One electron on the bare nuclei of C₂H₄ClNO (SMILES NC(=O)CCl)

The 9 nuclei of C₂H₄ClNO are fixed by this idealized Z-matrix, in bohr and degrees:
N1
C2 N1 2.6
O3 C2 2.3 N1 120
C4 C2 2.85 N1 117 O3 −175
Cl5 C4 3.35 C2 111 N1 −35
H6 N1 1.9 C2 119 O3 −160
H7 N1 1.9 C2 116 O3 −10
H8 C4 2.05 C2 109 N1 −155
H9 C4 2.05 C2 110 N1 85
One nonrelativistic electron in ℝ³ has H = −½Δ − Σ Zᵢ/rᵢ in atomic units. We enclose the deepest levels of this ion, C₂H₄ClNO⁴⁷⁺.

Bounds are rounded outwards (lower ones down, upper ones up). Percentages come from the printed numbers.

Near a nucleus Z, the other 8 attract by Φ + U₁ + U₂ + …, where the multipole Uₗ has the angular mean square (Mₗrˡ)²/(2l+1), so M₁ is the field. Its 1s level should be near e = −Z²/2 − Φ. Distances are shown rounded, but all sums use them unrounded.
Cl5: Φ = 7/5.54 + 6/5.12 + 8/7.22 + 6/3.35 + 1/4.62 + 1/7.32 + 1/4.46 + 1/4.45 ≈ 6.139, so e ≈ −150.639. The fields, 0.53 from C4, 0.23 from C2, 0.23 from N1, 0.15 from O3 and 4 more, combine to M₁ = 1.18; M₂ = 0.229 and M₃ = 0.052.

Cutting space into disjoint balls and their exterior, with Neumann conditions, lowers every level. For a nucleus alone in a ball of radius d, the slopes of hydrogen's regular s and p solutions at Zd give floors, in units of Z²: Cl (d = 0.9) has its first two levels above −0.501×289 and −0.126×289; O (d = 0.7) has no level under −0.503×64; N (d = 0.7) has no level under −0.508×49; C (d = 0.7) has no level under −0.522×36; H (d = 0.5) has no level under −3.056. In Cl5's ball the others attract by at most Σ Z/(distance − 0.9) ≈ 7/4.64 + 6/4.22 + 8/6.32 + 6/2.45 + 1/3.72 + 1/6.42 + 1/3.56 + 1/3.55, which rounds up to 7.7. The exterior's potential is harmonic, so it is lowest on some ball's surface. For each ball, here are that attraction, the floors under its first two levels, and the floor under the potential on its surface.
ball | others | first | second | surface
N1 | 12.6 | −37.5 | – | −22.6
C2 | 16.6 | −35.4 | – | −25.2
O3 | 10.8 | −43.0 | – | −22.3
C4 | 15.0 | −33.8 | – | −23.6
Cl5 | 7.7 | −152.5 | −44.2 | −26.6
H6 (the worst H) | 14.5 | −17.6 | – | −16.5
So at most one level lies under ρ = −44.2, set by Cl5's second level, and the ground energy is at least −152.5, against −1152 for the united atom. The balls tried give no ρ a full hartree above the 1s levels of C, N and O, so those aren't enclosed.

With that count, Temple's lower bound lies about σ²/(−44.2 − e) under the energy of a trial function with variance σ². A plain 1s has σ² ≈ M₁²/Z² + 9M₂²/2Z⁴ + 45M₃²/Z⁶. The factor 1 + Σ Uₗ(1/(lZ²) + r/((l+1)Z)), over l ≤ L, cancels those multipoles and gains about 9M₁²/4Z⁴ + 15M₂²/2Z⁶ + 525M₃²/8Z⁸.
Cl5: σ² ≈ 1.18²/289 + 0.229²/18560 + 0.052²/536390 ≈ 0.0048, and with every remainder bounded it is at most 0.0048, costing 0.0048/106 = 4.5×10⁻⁵. Polarizing gains 3.8×10⁻⁵ + 1.6×10⁻⁸ + 2.5×10⁻¹¹, and leaves σ² ≤ 3.1×10⁻⁶, 1.6×10⁻⁸, 1.1×10⁻⁸ for L = 1, 2, 3.

Temple's and Ritz's bounds take 90 ms of interval arithmetic. The table has the level's enclosure without polarization, its widths before rounding as L grows, and the best enclosure.
level | near | L=0 | widths at L=1, 2, 3 | best | width/Φ
1 | Cl5 | [−150.639277, −150.639231] | 3×10⁻⁸, 1×10⁻¹⁰, 9×10⁻¹¹ | [−150.639268464, −150.639268463] | 2×10⁻⁸%

To more digits Cl5's e is in [−150.6392312, −150.6392311], so level 1 lies between 3.72×10⁻⁵ and 3.74×10⁻⁵ below it. The balls' −152.5 was 1.2% too low.